Delsarte–Yudin bounds for 27 particles on the sphere S⁴ with the long-range repulsion −r³

N = 27 classical particles lie on the unit sphere in ℝ⁵, and r is the chord between two. The energy E sums −r³ over all 351 pairs, and E₀ is its minimum. Particles may coincide.

Bounds, including those on the energy's second difference in N, are rounded outwards (lower ones down, upper ones up) after allowing for numerical error, which can move even a round value. Gaps and the slack on the trial come from the printed bounds.

With t = x·y = 1 − r²/2, a pair has f(t) = −(2 − 2t)^(3/2). The zonal polynomials of S⁴ are P₁ = t, P₂ = (5t² − 1)/4, P₃ = (7t³ − 3t)/4, P₄ = (21t⁴ − 14t² + 1)/8, P₅ = (33t⁵ − 30t³ + 5t)/8, … By the addition theorem, each structure factor S_k = 1 + (2/27) Σ_pairs P_k(t) is a sum of squares. For h = Σ c_k P_k,
E = 364.5 c₀ − 13.5 h(1) + Σ_pairs (f − h) + 13.5 Σ_(k≥1) c_k S_k,
so E₀ ≥ 364.5 c₀ − 13.5 h(1) if h ≤ f and c₁, c₂, … ≥ 0. Numerically f = −3.05 + 4.16 P₁ − 0.895 P₂ − 0.128 P₃ − 0.0414 P₄ − 0.0180 P₅ − 0.00924 P₆ + … The negative P₂ term rules out h = f.

Linear programs find h, and interval arithmetic proves h ≤ f. The dual optimum (uncertified) gives a particle w partners at each contact point t, and its first negative S_k shows the least degree worth trying next.
degree | t (w) with w ≥ 0.01 | f(t) | lower bound | next S_k ≤ −0.002 (k ≤ 20) | seconds
1 | −1 (13.5), 1 (12.5) | −8, 0 | −1458.01 | – | 0.01

The best of 300 descents puts the particles on 2 sites, to within r = 0.02: 1 site holding 14 and 1 site holding 13. Pairs of sites lie at t = −1 (×1). Its S_k start 0.037, 27, 0.037, 27, 0.037, 27. Its verified energy gives −1458.01 ≤ E₀ ≤ −1455.99. Random positions average −1069.7, so the correlation energy (the amount that the upper bound saves) is 386.3. Relative to the correlation energy, the gap is 0.52% at degree 1.

A short certificate is exactly
h = −4.0001 + 4 P₁,
with h ≤ f proved on 17 subintervals. It has h(1) = −0.0001 against f(1) = 0, so E₀ ≥ −1458.04. Its slack on the trial is 2.05. From unrounded values, S₁ supplies 98.3% of that. The table shares out the rest, assigning the trial's pairs to the nearest local minimum of f − h.
t | P₁ | f | h | pairs | share of slack
−1 | −1 | −8.0000 | −8.0001 | 182 | 0.9%
1 | 1 | 0 | −0.0001 | 169 | 0.8%

The same h gives E₀ ≥ −2.00005N² + 0.00005N for every N.
N | lower | trial's sites × occupancy | upper
25 | −1250.03 | 1×13 + 1×12 | −1247.99
26 | −1352.0325 | 2×13 | −1351.9999
27 | −1458.04 | 1×14 + 1×13 | −1455.99
28 | −1568.0378 | 2×14 | −1567.9999
29 | −1682.05 | 1×15 + 1×14 | −1679.99
With the best bounds for 27, this puts E₀(28) − 2E₀(27) + E₀(26) between −8.1 and −3.9.

Must particles come close? If all pairs have r ≥ r₀, h ≤ f is only needed there, and degree 20 gives E ≥ −1457.80 for r₀ = 0.02, E ≥ −1456.76 for r₀ = 0.05 and E ≥ −1453.12 for r₀ = 0.1. The last exceeds the upper bound, so every ground state has a pair with r < 0.1.